Rotating before bounding: an Ising model with Dzyaloshinskii–Moriya terms on an open chain of four sites

Each site has a spin ½ with Pauli matrices X, Y, Z, and a string is a product of these. Enclose the lowest eigenvalue E₀ of
  (a) H = 2Z₁Z₂ − Z₂Z₃ + 2Z₃Z₄ + X₁Z₂ − Z₁X₂ + 2X₂Z₃ − 2Z₂X₃ + X₃Z₄ − Z₃X₄
  (b) H = −3Z₁Z₂ − 4Z₂Z₃ − 3Z₃Z₄ + 2X₁Z₂ − 2Z₁X₂ + X₂Z₃ − Z₂X₃ + X₃Z₄ − Z₃X₄

Bounds, including intermediate ones, are rounded outwards (lower ones down, upper ones up). Percentages come from the rounded numbers as printed.

(a) A sum Σ aP of mutually anticommuting strings squares to Σ a², so it is at least −√(Σ a²). Splitting the terms into such groups,
  X₁Z₂ + 2Z₁Z₂ + 2X₂Z₃ ≥ −√(1 + 4 + 4) = −3
  −2Z₂X₃ − Z₃X₄ + 2Z₃Z₄ ≥ −√(4 + 1 + 4) = −3
  −Z₂Z₃ + X₃Z₄ ≥ −√(1 + 1) = −√2
  −Z₁X₂ ≥ −1
and E₀ ≥ −7 − √2 ≥ −8.4143.

A unitary U = exp(iθG/2) keeps the spectrum but changes this bound, so G and θ can be chosen to improve it. A string P that anticommutes with G becomes U†PU = cP + i·sPG, where c = cos θ and s = sin θ. G = Y₂ with c = 0.96, s = 0.28 sends
  2Z₁Z₂ → 1.92Z₁Z₂ + 0.56Z₁X₂, −Z₂Z₃ → −0.96Z₂Z₃ − 0.28X₂Z₃, X₁Z₂ → 0.96X₁Z₂ + 0.28X₁X₂, −Z₁X₂ → −0.96Z₁X₂ + 0.28Z₁Z₂, 2X₂Z₃ → 1.92X₂Z₃ − 0.56Z₂Z₃, −2Z₂X₃ → −1.92Z₂X₃ − 0.56X₂X₃
and gives H′ = 2.2Z₁Z₂ − 0.4Z₁X₂ − 1.52Z₂Z₃ + 1.64X₂Z₃ + 2Z₃Z₄ + 0.96X₁Z₂ + 0.28X₁X₂ − 1.92Z₂X₃ − 0.56X₂X₃ + X₃Z₄ − Z₃X₄.
G = Z₂Y₃Z₄ with c = 0.6, s = −0.8 sends
  −0.4Z₁X₂ → −0.24Z₁X₂ + 0.32Z₁Y₂Y₃Z₄, −1.52Z₂Z₃ → −0.912Z₂Z₃ + 1.216X₃Z₄, 2Z₃Z₄ → 1.2Z₃Z₄ − 1.6Z₂X₃, 0.28X₁X₂ → 0.168X₁X₂ − 0.224X₁Y₂Y₃Z₄, −1.92Z₂X₃ → −1.152Z₂X₃ − 1.536Z₃Z₄, X₃Z₄ → 0.6X₃Z₄ + 0.8Z₂Z₃
and gives H″ = 2.2Z₁Z₂ − 0.24Z₁X₂ + 0.32Z₁Y₂Y₃Z₄ − 0.112Z₂Z₃ + 1.816X₃Z₄ + 1.64X₂Z₃ − 0.336Z₃Z₄ − 2.752Z₂X₃ + 0.96X₁Z₂ + 0.168X₁X₂ − 0.224X₁Y₂Y₃Z₄ − 0.56X₂X₃ − Z₃X₄.

Grouping again,
  0.168X₁X₂ − 0.24Z₁X₂ − 0.112Z₂Z₃ ≥ −0.314
  0.96X₁Z₂ + 2.2Z₁Z₂ + 1.64X₂Z₃ ≥ −2.908
  −0.56X₂X₃ − 2.752Z₂X₃ − Z₃X₄ − 0.336Z₃Z₄ ≥ −3
  1.816X₃Z₄ − 0.224X₁Y₂Y₃Z₄ + 0.32Z₁Y₂Y₃Z₄ ≥ −1.858
so E₀ ≥ −8.08.

For an upper bound, use the original H and take these blocks side by side (unnormalized, with Z = 1 on ↑):
  5|↑⟩ + |↓⟩ on site 1, with ⟨X₁⟩ = 5/13, ⟨Z₁⟩ = 12/13
  |↑↓⟩ − |↓↑⟩ + 3|↓↓⟩ on sites 2 and 3, with ⟨X₂⟩ = ⟨Z₂X₃⟩ = 6/11, ⟨Z₂⟩ = ⟨Z₃⟩ = −9/11, ⟨X₃⟩ = ⟨X₂Z₃⟩ = −6/11, ⟨Z₂Z₃⟩ = 7/11
  5|↑⟩ − |↓⟩ on site 4, with ⟨X₄⟩ = −5/13, ⟨Z₄⟩ = 12/13
A term's mean is the product of its parts' means in the blocks. This gives ⟨H⟩ = 2·(12/13)·(−9/11) − 7/11 + 2·(−9/11)·(12/13) + (5/13)·(−9/11) − (12/13)·(6/11) + 2·(−6/11) − 2·(6/11) + (−6/11)·(12/13) − (−9/11)·(−5/13) = −1069/143 ≤ −7.4755.

Hence −8.08 ≤ E₀ ≤ −7.4755, a gap of 8.1% of the trial energy's depth below the spectrum's mean (at 0). Numerically (uncertified) E₀ ≈ −7.6671, so the lower bound has 68% of the slack.

(b) Grouping the terms,
  −2Z₁X₂ − Z₂X₃ − 4Z₂Z₃ ≥ −√(4 + 1 + 16) = −√21
  2X₁Z₂ − 3Z₁Z₂ + X₂Z₃ ≥ −√(4 + 9 + 1) = −√14
  X₃Z₄ − 3Z₃Z₄ ≥ −√(1 + 9) = −√10
  −Z₃X₄ ≥ −1
and E₀ ≥ −1 − √10 − √14 − √21 ≥ −12.4866.

G = Y₄ with c = 0.96, s = −0.28 sends
  −3Z₃Z₄ → −2.88Z₃Z₄ + 0.84Z₃X₄, X₃Z₄ → 0.96X₃Z₄ − 0.28X₃X₄, −Z₃X₄ → −0.96Z₃X₄ − 0.28Z₃Z₄
and gives H′ = −3Z₁Z₂ − 4Z₂Z₃ − 3.16Z₃Z₄ − 0.12Z₃X₄ + 2X₁Z₂ − 2Z₁X₂ + X₂Z₃ − Z₂X₃ + 0.96X₃Z₄ − 0.28X₃X₄.
G = Y₂ with c = 0.6, s = −0.8 sends
  −3Z₁Z₂ → −1.8Z₁Z₂ + 2.4Z₁X₂, −4Z₂Z₃ → −2.4Z₂Z₃ + 3.2X₂Z₃, 2X₁Z₂ → 1.2X₁Z₂ − 1.6X₁X₂, −2Z₁X₂ → −1.2Z₁X₂ − 1.6Z₁Z₂, X₂Z₃ → 0.6X₂Z₃ + 0.8Z₂Z₃, −Z₂X₃ → −0.6Z₂X₃ + 0.8X₂X₃
and gives H″ = −3.4Z₁Z₂ + 1.2Z₁X₂ − 1.6Z₂Z₃ + 3.8X₂Z₃ − 3.16Z₃Z₄ − 0.12Z₃X₄ + 1.2X₁Z₂ − 1.6X₁X₂ − 0.6Z₂X₃ + 0.8X₂X₃ + 0.96X₃Z₄ − 0.28X₃X₄.

Grouping again,
  −1.6X₁X₂ + 1.2Z₁X₂ − 0.6Z₂X₃ − 1.6Z₂Z₃ ≥ −2.631
  1.2X₁Z₂ − 3.4Z₁Z₂ + 0.8X₂X₃ + 3.8X₂Z₃ ≥ −5.3
  −0.28X₃X₄ − 0.12Z₃X₄ ≥ −0.305
  0.96X₃Z₄ − 3.16Z₃Z₄ ≥ −3.303
so E₀ ≥ −11.539.

For an upper bound, use the original H and take these blocks side by side:
  |↑↑↓⟩ + 3|↑↓↓⟩ − |↓↑↓⟩ + 7|↓↓↓⟩ on sites 1, 2 and 3, with ⟨X₃⟩ = ⟨Z₂X₃⟩ = 0, ⟨Z₃⟩ = −1, ⟨X₁Z₂⟩ = −11/15, ⟨Z₁X₂⟩ = 1/3, ⟨Z₁Z₂⟩ = 2/3, ⟨X₂Z₃⟩ = 2/15, ⟨Z₂Z₃⟩ = 14/15
  |↑⟩ − 6|↓⟩ on site 4, with ⟨X₄⟩ = −12/37, ⟨Z₄⟩ = −35/37
This gives ⟨H⟩ = −3·(2/3) − 4·(14/15) − 3·(−1)·(−35/37) + 2·(−11/15) − 2·(1/3) + 2/15 − (−1)·(−12/37) = −6047/555 ≤ −10.8954.

Hence −11.539 ≤ E₀ ≤ −10.8954, a gap of 5.9% of the trial energy's depth below the spectrum's mean (at 0). Numerically E₀ ≈ −11.0905, so the lower bound has 70% of the slack.